Forces and potentials from energy bounds for ¹A₁, ³B₂ and ¹B₂ in C₃¹⁶⁺ (isosceles triangle with apex angle 90°, R = 0.5 bohr)

Two electrons move in the continuum around fixed nuclei: C(1) and C(3) are each a distance R from C(2), at an angle of 90°, where R = 0.5. In atomic units Ĥ = h₁ + h₂ + 1/r₁₂, with h = −∇²/2 − 6/r_C(1) − 6/r_C(2) − 6/r_C(3). Energies omit the nuclear repulsion, 2·36/0.5 + 36/0.7071 ≈ 194.912. The point group is C2v, with C(1) at (0, 0.35, −0.12), C(2) at (0, 0, 0.24) and C(3) at (0, −0.35, −0.12). In each of the sectors ¹A₁ (totally symmetric), ³B₂ (transforming like y) and ¹B₂, the levels are E₀ ≤ E₁ ≤ …, with each multiplet counted once. What does an enclosure of E₀ prove about the exact state?

Bounds are rounded outwards (lower ones and ρ down, upper ones up), and the factor 2λ + 2c − s is rounded up. Relative widths come from the printed numbers.

Certified lower bounds on the levels of h include −44.843 (1a₁), −36.914 (1b₂), −33.975 (2a₁) and −18.744 (2b₂). Their sums bound the levels of Ĥ, as the repulsion is positive. Bazley's projection, 1/r₁₂ ≥ (Q r₁₂ Q)⁻¹ with Q spanned by the pairs of 23 orbitals, restores part of it:

sector | some low configurations without repulsion | Bazley's E₀ ≥ | Bazley's E₁ ≥
¹A₁ | (1a₁)² −89.686, 1a₁ 2a₁ −78.818, (1b₂)² −73.828 | −86.863 | −75.839
³B₂ | 1a₁ 1b₂ −81.757, 1b₂ 2a₁ −70.889, 1a₁ 2b₂ −63.587 | −79.968 | −69.209
¹B₂ | 1a₁ 1b₂ −81.757, 1b₂ 2a₁ −70.889, 1a₁ 2b₂ −63.587 | −79.011 | −68.145

A normalized ψ of K correlated Gaussians has λ = ⟨Ĥ⟩ and r = (Ĥ − λ)ψ. Even with half its kinetic energy, h is certified to stay above −65. So with T the electrons' kinetic energy and any s > 0, Ĥ + c ≥ (T + s)/2 for c = 130 + s/2. Given ρ ≤ E₁ and μ ≥ ⟨r|(Ĥ + c)⁻¹|r⟩, the weighted Temple inequality bounds λ − E₀ by ε = μ(ρ + c)/(ρ − λ). Where Bazley's bound on E₀ is closer, ε is the distance to that. The part χ of ψ orthogonal to the exact state lies above ρ and has ⟨χ|Ĥ − E₀|χ⟩ ≤ ε, so ‖χ‖² ≤ b = ε/(ρ − λ) and ⟨χ|T|χ⟩ ≤ τ = 2ε + (2λ + 2c − s)b. By hydrogen's inequality ⟨χ|1/r|χ⟩ ≤ ‖χ‖‖∇χ‖, its 1/r₁₂ is at most √(bτ), and its Σ1/r over both electrons twice that. For an operator A ≥ 0, √⟨A⟩ obeys the triangle inequality, so the exact mean lies between the two values (√⟨ψ|A|ψ⟩ ± √⟨χ|A|χ⟩)², once the larger is divided by 1 − b. Each step is rounded outwards, with μ covering the rounding of λ, and each ± has one more unit in its last digit for the rounding of the root before it.

¹A₁ has ρ = −75.84, s = 20 and c = 140. Some smaller bases give:

K | λ | μ | ε | b | τ | √(T in ψ) ± √τ | exact T
32 | −86.678 | 0.0258 | 0.153 | 0.0142 | 1.54 | 5.63 ± 1.26 | [19, 49]
64 | −86.6872 | 0.00301 | 0.0179 | 0.00166 | 0.180 | 5.627 ± 0.426 | [27.0, 36.7]
128 | −86.68823 | 0.000299 | 0.00177 | 0.000164 | 0.0178 | 5.627 ± 0.135 | [30.1, 33.3]

At K = 256 (64 s), λ = −86.688326 and μ = 3.23×10⁻⁵. Rounding up, ε = 0.000192, b = 0.000192/10.848326 = 1.77×10⁻⁵, τ = 2·0.000192 + 86.63·1.77×10⁻⁵ = 0.00192 and √(bτ) = 0.000185.

A | mean in ψ | its root ± √(bound in χ) | exact mean | relative width
T | 31.66876 | 5.6275 ± 0.0440 | [31.17, 32.17] | 3.2%
1/r₁₂ | 2.86424 | 1.6924 ± 0.0138 | [2.817, 2.912] | 3.3%
Σ1/r_C(1) | 5.71017 | 2.3896 ± 0.0194 | [5.61, 5.81] | 3.5%
Σ1/r_C(2) | 8.78322 | 2.9636 ± 0.0194 | [8.66, 8.90] | 2.7%

³B₂ has ρ = −69.21, s = 20 and c = 140. Some smaller bases give:

K | λ | μ | ε | b | τ | √(T in ψ) ± √τ | exact T
32 | −79.932 | 0.0156 | 0.036 | 0.00336 | 0.409 | 6.297 ± 0.641 | [31, 49]
64 | −79.9375 | 0.00173 | 0.0115 | 0.00108 | 0.132 | 6.297 ± 0.365 | [35.1, 44.5]
128 | −79.93808 | 0.000164 | 0.00109 | 0.000102 | 0.0124 | 6.297 ± 0.113 | [38.2, 41.1]

At K = 256 (70 s), λ = −79.938129 and μ = 2.32×10⁻⁵. Rounding up, ε = 0.000154, b = 0.000154/10.728129 = 1.44×10⁻⁵, τ = 2·0.000154 + 100.13·1.44×10⁻⁵ = 0.00175 and √(bτ) = 0.000159.

A | mean in ψ | its root ± √(bound in χ) | exact mean | relative width
T | 39.65384 | 6.2971 ± 0.0420 | [39.1, 40.2] | 2.8%
1/r₁₂ | 1.79188 | 1.3386 ± 0.0128 | [1.757, 1.827] | 3.9%
Σ1/r_C(1) | 6.82124 | 2.6118 ± 0.0180 | [6.72, 6.92] | 2.9%
Σ1/r_C(2) | 6.58816 | 2.5667 ± 0.0180 | [6.49, 6.69] | 3.0%

¹B₂ has ρ = −68.15, s = 20 and c = 140. Some smaller bases give:

K | λ | μ | ε | b | τ | √(T in ψ) ± √τ | exact T
32 | −78.816 | 0.0203 | 0.137 | 0.0129 | 1.60 | 6.30 ± 1.28 | [25, 59]
64 | −78.8235 | 0.00244 | 0.0165 | 0.00155 | 0.192 | 6.298 ± 0.440 | [34, 46]
128 | −78.82433 | 0.000254 | 0.00171 | 0.000161 | 0.0199 | 6.298 ± 0.143 | [37.8, 41.5]

At K = 256 (67 s), λ = −78.824414 and μ = 3.36×10⁻⁵. Rounding up, ε = 0.000227, b = 0.000227/10.674414 = 2.13×10⁻⁵, τ = 2·0.000227 + 102.36·2.13×10⁻⁵ = 0.00264 and √(bτ) = 0.000238.

A | mean in ψ | its root ± √(bound in χ) | exact mean | relative width
T | 39.66371 | 6.2979 ± 0.0515 | [39.0, 40.4] | 3.5%
1/r₁₂ | 2.79022 | 1.6704 ± 0.0156 | [2.73, 2.85] | 4.3%
Σ1/r_C(1) | 6.58441 | 2.5660 ± 0.0220 | [6.47, 6.70] | 3.5%
Σ1/r_C(2) | 7.04424 | 2.6541 ± 0.0220 | [6.92, 7.17] | 3.5%

The total energy E is E₀ ∈ [λ − ε, λ] plus the centres' own [194.9116, 194.9117]. The virial theorem gives the force on a uniform stretch, −R dE/dR = E + ⟨T⟩:

state | E | E + ⟨T⟩ | dE/dR | the frame tends to
¹A₁ | [108.2230, 108.2234] | [139.3930, 140.3934] | [−280.8, −278.7] | expand
³B₂ | [114.9733, 114.9736] | [154.0733, 155.1736] | [−310.4, −308.1] | expand
¹B₂ | [116.0869, 116.0873] | [155.0869, 156.4873] | [−313.0, −310.1] | expand

The exact means are ordered (with overlapping ones in braces) as follows.
T: ¹A₁ < {¹B₂, ³B₂}
1/r₁₂: ³B₂ < {¹B₂, ¹A₁}
Σ1/r_C(1): ¹A₁ < ¹B₂ < ³B₂
Σ1/r_C(2): ³B₂ < ¹B₂ < ¹A₁